Bounds on the spin states of a tetrahedron of two-orbital ions with five electrons

The cluster has eight orbitals and five electrons, with model parameters in eV:
- ions A, B, C and D: orbitals a and b at ε = 0; U = 3, J = 0.7
Each atom has Σ εᵢnᵢ + U Σ nᵢ↑nᵢ↓, plus Kanamori's (U − 5J/2)nᵢnⱼ − 2J Sᵢ·Sⱼ + J(c†ᵢ↑c†ᵢ↓cⱼ↓cⱼ↑ + h.c.) for each pair of its orbitals. The hopping −t Σσ (c†ᵢσ cⱼσ + h.c.) has t = 0.2 for A(a)–B(a), B(a)–C(a), C(a)–D(a), A(a)–D(a), A(a)–C(a) and B(a)–D(a); t = 0.05 for A(b)–B(b), B(b)–C(b), C(b)–D(b), A(b)–D(b), A(b)–C(b) and B(b)–D(b).

E(S) is this finite model's lowest energy with total spin S, measured from 0.9 eV, the rounded minimum without hopping. Which spin is lowest, and how much of the Hilbert space does a proof need?

Bounds are rounded outwards (lower ones down, upper ones up, after a tiny safety margin that can shift even round values). Unless stated otherwise, differences and percentages come from the printed numbers.

Write n(s) for an atom with n electrons and spin s. The atomic multiplets used below are
- A, B, C and D: 0(0) at 0; 1(1/2) at 0; 2(1) at 0.9; 2(0) at 2.3 and 3.7; 3(1/2) at 5.5; 4(0) at 11

Sort the states of spin S into classes by the multiplet on each atom, merging classes that differ by a symmetry of the bond pattern. If a state's parts have lengths xₖ, then ⟨H⟩ ≥ Σ fₖxₖ² − 2Σ τₖₗxₖxₗ, where fₖ is class k's atomic energy and τₖₗ, for l < k, is the norm of the hopping between two classes. So this comparison matrix's lowest eigenvalue bounds E(S) from below. H also conserves the parity of the electron count in each of {A(a), B(a), C(a), D(a)} and {A(b), B(b), C(b), D(b)}, so each parity sector can have its own matrix, and E(S) is at least the least of their bounds. Numerically a lowest state lies in (even, odd) for S = 1/2 and 3/2 and (odd, even) for S = 5/2. There the matrix has 14 classes for S = 1/2, eight classes for S = 3/2 and two classes for S = 5/2. Hopping within a class lowers f by the amount shown.

class | A B C D | f | τ to earlier rows, S = 1/2 | τ to earlier rows, S = 3/2 | τ to earlier rows, S = 5/2 | x² at the bound, S = 1/2 | true weight
1 | 2(1) 1(1/2) 1(1/2) 1(1/2) | 0 | 0.318 within | 0.409 within | 0.600 within | 0.729 | 0.800
2 | 2(1) 2(1) 1(1/2) 0(0) | 0.9 | 0.438 to 1, 0.333 within | 0.411 to 1, 0.322 within | 0.456 to 1, 0.250 within | 0.118 | 0.130
3 | 2(0) 1(1/2) 1(1/2) 1(1/2) | 1.4 | 0.414 to 1, 0.250 within | 0.360 to 1, 0.375 within | no such state | 0.066 | 0.045
4 | 2(1) 2(0) 1(1/2) 0(0) | 2.3 | 0.355 to 1, 0.206 to 2, 0.306 to 3, 0.290 within | 0.355 to 1, 0.230 to 2, 0.324 to 3, 0.335 within | no such state | 0.036 | 0.008
5 | 2(0) 1(1/2) 1(1/2) 1(1/2) | 2.8 | 0.308 to 1, 0.221 to 3, 0.225 within | 0.303 to 1, 0.274 to 3, 0.225 within | no such state | 0.014 | 0.008
6 | 2(0) 2(0) 1(1/2) 0(0) | 3.7 | 0.457 to 3, 0.252 to 4, 0.290 within | no such state | no such state | 0.003 | 0.0006
7 | 2(1) 2(0) 1(1/2) 0(0) | 3.7 | 0.354 to 1, 0.0500 to 2, 0.103 to 4, 0.306 to 5, 0.284 within | 0.354 to 1, 0.0559 to 2, 0.103 to 4, 0.324 to 5, 0.298 within | no such state | 0.010 | 0.0003
8 | 3(1/2) 1(1/2) 1(1/2) 0(0) | 4.6 | 0.400 to 1, 0.457 to 2, 0.252 to 3, 0.325 to 4, 0.203 to 5, 0.280 to 6, 0.268 to 7, 0.400 within | 0.316 to 1, 0.406 to 2, 0.252 to 3, 0.409 to 4, 0.203 to 5, 0.306 to 7, 0.250 within | no such state | 0.021 | 0.008
9 | 2(0) 2(0) 1(1/2) 0(0) | 5.1 | 0.354 to 3, 0.173 to 4, 0.334 to 5, 0.146 to 6, 0.179 to 7, 0.329 to 8, 0.317 within | no such state | no such state | 0.002 | 0.00001
10 | 3(1/2) 2(1) 0(0) 0(0) | 5.5 | 0.100 to 2, 0.206 to 4, 0.200 to 7, 0.354 to 8, 0.0250 within | 0.112 to 2, 0.206 to 4, 0.200 to 7, 0.354 to 8, 0.0500 within | no such state | 0.0006 | 0.00006
11 | 2(0) 2(0) 1(1/2) 0(0) | 6.5 | 0.416 to 5, 0.245 to 7, 0.208 to 8, 0.146 to 9, 0.0750 within | no such state | no such state | 0.0002 | 0.00002
12 | 3(1/2) 2(0) 0(0) 0(0) | 6.9 | 0.346 to 4, 0.292 to 6, 0.412 to 8, 0.200 to 9, 0.179 to 10, 0.125 within | no such state | no such state | 0.0004 | <10⁻⁵
13 | 3(1/2) 2(0) 0(0) 0(0) | 8.3 | 0.346 to 7, 0.412 to 8, 0.206 to 9, 0.173 to 10, 0.0707 to 11, 0.103 to 12, 0.0250 within | no such state | no such state | 0.0001 | <10⁻⁵
14 | 4(0) 1(1/2) 0(0) 0(0) | 10.1 | 0.415 to 8, 0.245 to 10, 0.146 to 12, 0.0354 to 13, 0.100 within | no such state | no such state | 0.00004 | <10⁻⁵

With their entries unrounded, the matrices' lowest eigenvalues are at least −0.850, −0.851 and −0.749. Next, keep all states below a cut in f. Alone they give an upper bound. Keeping their coupling to the rest, whose own block is replaced by floors from its comparison matrix, gives a lower bound. For S = 1/2 the cuts keep 144, 432 and 888 of 1008 states. The last row is a verified diagonalization, and the others took 3.8 s in all.

method | E(1/2) | E(3/2) | E(5/2)
classes by charge alone | ≥ −0.891 | ≥ −0.871 | ≥ −0.749
classes by multiplet | ≥ −0.938 | ≥ −0.964 | ≥ −0.749
classes by multiplet and parity | ≥ −0.864 | ≥ −0.920 | ≥ −0.749
cut at 1 eV | [−0.750, −0.465] | [−0.656, −0.499] | [−0.601, −0.599]
cut at 3 eV | [−0.645, −0.587] | [−0.611, −0.576] | [−0.601, −0.599]
cut at 6 eV | [−0.630, −0.629] | [−0.607, −0.606] | [−0.601, −0.599]
all states | [−0.6297, −0.6296] | [−0.6064, −0.6063] | [−0.6001, −0.5999]

For S = 1/2 the multiplet bound in the sector shown misses the last row's upper end by 0.2204 eV, or 35% of |E(1/2)|, which measures the gain from hopping. Making the true state's couplings between classes all negative accounts for <0.1% of the unrounded slack; that part is interference around loops of classes. Finer classes needn't help: for S = 1/2 and 3/2, splitting the charge classes by multiplet lowers the bound. The ground state is a doublet, and the quartet is 23.2 to 23.4 meV higher. Given its upper bound, the rows down to the cut at 3 eV already exclude the other spins shown. Comparing the bounds by multiplet and parity with each other would wrongly favour S = 3/2.

With every hopping scaled, the bound by multiplet and parity and a numerical eigenvector give these brackets.

factor | E(1/2) | E(3/2) | E(5/2) | width/|E(1/2)|
0.25 | [−0.129, −0.105] | [−0.153, −0.128] | [−0.163, −0.149] | 23%
0.5 | [−0.317, −0.239] | [−0.361, −0.261] | [−0.347, −0.299] | 33%
1.5 | [−1.603, −1.112] | [−1.617, −1.039] | [−1.175, −0.899] | 44%
2 | [−2.489, −1.650] | [−2.397, −1.525] | [−1.613, −1.199] | 51%